Sturmian bounds for He₃H₇¹²⁺ as a piece of the honeycomb lattice

Nuclei 1–10, of charges 2, 1, 2, 1, 2, 1, 1, 1, 1, 1, are fixed in the xy plane at (0,0), (0,2), (0,4), (2,0), (2,2), (2,4), (3,1), (3,3), (5,1) and (5,3), with x in units of 0.3 and y in units of 0.3√3. An electron in ℝ³, at distances r₁, …, r₁₀ from them, has H = −½Δ − 2/r₁ − 1/r₂ − 2/r₃ − 1/r₄ − 2/r₅ − 1/r₆ − … − 1/r₁₀ in atomic units. We enclose its ground energy E.

Bounds are rounded outwards (lower ones down, upper ones up), and the ratios Mv/v up for E's lower bound and down for its upper one. Gaps and percentages of −E come from the printed bounds.

The point group C₂v makes the sites within {1,3}, {4,6}, {7,8} and {9,10} equivalent. The table gives the distances Rᵢⱼ, the potential of the other charges Zⱼ, and ⟨H⟩ (rounded up) in each nucleus's own 1s orbital. Distances, overlaps and matrices are shown rounded, but used unrounded.
site | to 1,3 | to 2 | to 4,6 | to 5 | to 7,8 | to 9,10 | Σ Zⱼ/Rᵢⱼ | 1s energy
1 | 2.08 | 1.04 | 0.6, 2.16 | 1.2 | 1.04, 1.8 | 1.59, 2.16 | 8.33 | −9.84
2 | 1.04 (×2) | – | 1.2 (×2) | 0.6 | 1.04 (×2) | 1.59 (×2) | 12.0 | −8.98
4 | 0.6, 2.16 | 1.2 | 2.08 | 1.04 | 0.6, 1.59 | 1.04, 1.8 | 11.3 | −8.32
5 | 1.2 (×2) | 0.6 | 1.04 (×2) | – | 0.6 (×2) | 1.04 (×2) | 12.2 | −12.9
7 | 1.04, 1.8 | 1.04 | 0.6, 1.59 | 0.6 | 1.04 | 0.6, 1.2 | 13.1 | −9.07
9 | 1.59, 2.16 | 1.59 | 1.04, 1.8 | 1.04 | 0.6, 1.2 | 1.04 | 9.72 | −7.98
Site 5 gives E ≤ −12.9, and merging all 13 units of charge gives E ≥ −84.5.

In the inner product of −½Δ + k²/2, k/rᵢ = Σₙ Pᵢₙ/n, where Pᵢₙ projects on the n² Sturmians of shell n about site i (hydrogen orbitals, all with exponent k). So H ≥ −k²/2 exactly when K = Σ ZᵢPᵢₙ/n is at most k (Birman–Schwinger). Past shell N, replacing 1/n by 1/(N+1) raises K and gives a lower bound on E, while replacing it by 0 gives an upper bound. As Σₙ Pᵢₙ = 1, either leaves a finite matrix.

For N = 1, K ≤ 6.5 + ½Σ ZᵢPᵢ₁, and that sum's nonzero eigenvalues are those of Mᵢⱼ = S(Rᵢⱼ)Zⱼ, with the overlap S(R) = (1+kR)e^(−kR). For a positive v, the top one lies between the least and greatest (Mv)ᵢ/vᵢ (Collatz–Wielandt). At k = 7.6, S(0.6) = 0.058, S(1.04) = 0.0033, S(1.2) = 0.0011 and the rest are under 0.0005. Here are M, with its columns summed over equivalent sites, and a v:
M | 1,3 | 2 | 4,6 | 5 | 7,8 | 9,10 | v | Mv/v
1 | 2.000 | 0.003 | 0.058 | 0.002 | 0.003 | <0.001 | 1 | 2.068
2 | 0.013 | 1 | 0.002 | 0.116 | 0.007 | <0.001 | 1 | 1.139
4 | 0.116 | 0.001 | 1.000 | 0.007 | 0.058 | 0.003 | 1 | 1.186
5 | 0.004 | 0.058 | 0.007 | 2 | 0.116 | 0.007 | 1 | 2.193
7 | 0.007 | 0.003 | 0.058 | 0.116 | 1.003 | 0.059 | 1 | 1.248
9 | <0.001 | <0.001 | 0.003 | 0.007 | 0.059 | 1.003 | 1 | 1.073
So K ≤ 6.5 + 2.193/2 ≤ 7.6, and E ≥ −28.88.
For the upper bound, K ≥ Σ ZᵢPᵢ₁. At k = 3.25, S(0.6) = 0.420, S(1.04) = 0.149, S(1.2) = 0.099, S(1.59) = 0.035, S(1.8) = 0.020, S(2.08) = 0.0090 and S(2.16) = 0.0071. Here are M, with its columns summed over equivalent sites, and a v:
M | 1,3 | 2 | 4,6 | 5 | 7,8 | 9,10 | v | Mv/v
1 | 2.018 | 0.149 | 0.427 | 0.198 | 0.169 | 0.042 | 6 | 3.355
2 | 0.598 | 1 | 0.198 | 0.839 | 0.299 | 0.071 | 8 | 3.332
4 | 0.854 | 0.099 | 1.009 | 0.299 | 0.455 | 0.169 | 6 | 3.437
5 | 0.397 | 0.420 | 0.299 | 2 | 0.839 | 0.299 | 13 | 3.252
7 | 0.338 | 0.149 | 0.455 | 0.839 | 1.149 | 0.519 | 9 | 3.254
9 | 0.085 | 0.035 | 0.169 | 0.299 | 0.519 | 1.149 | 4 | 3.740
So K reaches 3.252 ≥ 3.25, and E ≤ −5.28125.

More shells, with k tuned, give these bounds in interval arithmetic. Only functions invariant under C₂v are needed, as the ground state is positive.
N | functions | tail 13/(N+1) | lower | upper | gap/(−E) | time
1 | 6 | 13/2 | −28.3 | −5.3 | 168% | 20 ms
2 | 22 | 13/3 | −17.3 | −8.3 | 66% | 20 ms
3 | 54 | 13/4 | −14.6 | −10.7 | 29% | 20 ms
4 | 106 | 13/5 | −14.0 | −12.4 | 12% | 30 ms
6 | 292 | 13/7 | −13.73 | −13.54 | 1.4% | 80 ms
8 | 620 | 13/9 | −13.695 | −13.636 | 0.43% | 0.3 s
12 | 1862 | 1 | −13.681 | −13.663 | 0.13% | 4.9 s
From N = 8 to 12 the gap falls like N^−2.9. The upper bound passes site 5's −12.9 by N = 6. An uncertified Ritz calculation in 457 Gaussians gives −13.674.

A cut only misprices the weight beyond it. Here, uncertified, are the N = 12 trial state's weights ⟨Pᵢₙ⟩ in percent, the Gaussians' ⟨1/rᵢ⟩ = −∂E/∂Zᵢ, and the same derivative of the N = 2 lower bound.
site | n=1 | 2 | 3 | 4 | 5 | 6 | n>6 | ⟨1/rᵢ⟩ | at N=2
1 | 1.8 | 6.8 | 19.2 | 31.2 | 25.3 | 9.7 | 6.0 | 0.868 | 1.84
2 | 12.6 | 35.5 | 36.8 | 12.2 | 1.7 | 0.4 | 0.8 | 1.50 | 2.05
4 | 3.3 | 13.1 | 27.1 | 30.4 | 17.3 | 5.2 | 3.6 | 1.01 | 1.77
5 | 54.4 | 34.7 | 9.0 | 1.2 | 0.4 | 0.1 | 0.2 | 2.45 | 4.39
7 | 16.3 | 35.7 | 32.5 | 11.9 | 2.1 | 0.5 | 1.0 | 1.58 | 2.11
9 | 1.9 | 11.1 | 29.0 | 34.0 | 16.8 | 4.0 | 3.2 | 0.972 | 1.71
So ⟨−½Δ⟩ ≈ −13.67 + 4×0.868 + 1.50 + 2×1.01 + 2×2.45 + 2×1.58 + 2×0.972 ≈ 3.3. Cutting only some sites from 8 shells to 2 drops the lower bound from −13.70 to −15.10 for {1,3} (10% of −E), −14.18 for {9,10} (3.5%), −14.16 for {4,6} (3.4%), −13.82 for {7,8} (0.88%), −13.76 for {2} (0.44%) and −13.72 for {5} (0.15%).

Taking one nucleus away, with the others fixed, releases its repulsion less the rise in E:
removed | N | new E | repulsion lost | net energy released
1 | 8 | [−12.087, −12.042] | [16.660, 16.661] | [15.021, 15.085]
2 | 10 | [−12.293, −12.263] | [12.033, 12.034] | [10.615, 10.664]
4 | 8 | [−12.744, −12.689] | [11.311, 11.312] | [10.319, 10.393]
5 | 10 | [−9.869, −9.842] | [24.364, 24.365] | [20.525, 20.571]
7 | 8 | [−12.272, −12.214] | [13.090, 13.091] | [11.623, 11.700]
9 | 8 | [−12.759, −12.703] | [9.718, 9.719] | [8.740, 8.815]
Losing nucleus 5 provably releases most among these.